Young-diagram inequalities for an SU(3) strip with two sites, one triangle and one square per cell

For each n ∈ ℤ, the sites aₙ and bₙ have three states (colours), P swaps two sites, and

H = Σₙ [P(aₙ, bₙ) + P(aₙ, aₙ₊₁) + 4 P(aₙ, aₙ₊₂) + P(bₙ, bₙ₊₂)].

Bound the ground-state energy per cell, e, in exact rationals.

Bounds are rounded outwards (lower ones down, upper ones up), but values after ≈ are rounded to the nearest. The gap and percentages come from the printed bounds.

Averaged over n, let x = ⟨P(aₙ, bₙ)⟩, y = ⟨P(aₙ, aₙ₊₁)⟩, z = ⟨P(aₙ, aₙ₊₂)⟩ and u = ⟨P(bₙ, bₙ₊₂)⟩, so that e = x + y + 4z + u. A block here is two groups of sites, with one coupling inside each and one between them. The sum P(A) of all swaps in a group equals Σ(column − row) over the boxes of its Young diagram, which has at most three rows and is written by row lengths. The swaps across are P(A; B) = P(A ∪ B) − P(A) − P(B), and α⊗β → γ gives the diagrams of A, B and A ∪ B. A block's lowest level is a linear inequality on the means, and a linear program combines these.

Single bonds give x ≥ −1, y ≥ −1, z ≥ −1 and u ≥ −1, so e ≥ −1 − 1 − 4 − 1 = −7. Such blocks of three gain nothing in x, y, z and u alone.

Blocks of four sites:
- P(a₁, b₃; b₁, a₃) is least for [11]⊗[2] → [211], at −2 + 1 − 1 = −2, tied with [2]⊗[11] → [211] and [2]⊗[2] → [22], so 2x + z + u ≥ −2 (the last optimum had −4).
- P(a₁, a₄; a₂, a₃) is least for [11]⊗[2] → [211], at −2 + 1 − 1 = −2, tied with [2]⊗[11] → [211] and [2]⊗[2] → [22], so y + z ≥ −1 (was −2).
Then e = (1/2)(2x + z + u) + (y + z) + (5/2)z + (1/2)u ≥ −1 − 1 − 5/2 − 1/2 = −5. An optimal point is x = 0, y = 0, z = −1, u = −1. Such blocks of five or six gain nothing in x, y, z and u alone.

All two-group blocks of up to six among nine consecutive sites (ordered a₁, b₁, a₂, …), with 13 unknowns, stay at −5.

From above, take products of antisymmetrized blocks. A swap is −1 inside one, and between blocks its mean is the chance of equal colours. Periods of 1, 2, 3 and 4 cells were searched.
- Single sites, repeated every three cells: give colour 1 to a₁, b₃, colour 2 to b₁, a₂ and colour 3 to b₂, a₃. Then x = 0, y = 0, z = 0 and u = 0, so e ≤ 0.
- Pairs, repeated every three cells: antisymmetrize a₁a₃ in colours {1, 2} and b₁b₃ in colours {1, 3}; give colour 2 to b₂ and colour 3 to a₂. Then x = (2×1/4 + 0)/3 = 1/6, y = (2×0 + 1/2)/3 = 1/6, z = (−1 + 2×0)/3 = −1/3 and u = (−1 + 2×0)/3 = −1/3, so e ≤ −4/3 ≈ −1.3333.
- Up to three sites, repeated every three cells: antisymmetrize a₁a₃a₅ in a singlet and b₁b₃b₅ in a singlet. Then x = 1/3, y = 1/3, z = (−2×1 + 1/3)/3 = −5/9 and u = (−2×1 + 1/3)/3 = −5/9, so e ≤ −19/9 ≈ −2.1111.

Numerically, weighted clusters of 9 sites certify e ≥ −4.463 (3 s), and a matrix-product state of bond dimension 32 certifies e ≤ −2.629 (4 s). The gap between the rational bounds −5 and −19/9 is 2.89, about 58% of the best upper bound's depth below the infinite-temperature energy of 7/3.

The matrix-product state has x = 0.052, y = 0.155, z = −0.624 and u = −0.340 (uncertified).

With coupling J on the x, y and u bonds, e = Jx + Jy + 4z + Ju. Other blocks then matter too:
- P(b₁, a₃, b₅; b₃) is least for [21]⊗[1] → [211], at −2 − 0 = −2, so x + 2u ≥ −2.
- P(a₁, a₂, b₃, a₄, a₅; a₃) is least for [32]⊗[1] → [321], at 0 − 2 = −2, tied with [41]⊗[1] → [411], so x + 2y + 2z ≥ −2.
- P(a₁, b₂, a₃; a₂) is least for [21]⊗[1] → [211], at −2 − 0 = −2, so x + 2y ≥ −2.

J | optimal x, y, z, u | e ≥
0 to 4 | 0, 0, −1, −1 | −4 − J
4 to 16 | −1/2, −3/4, 0, −3/4 | −2J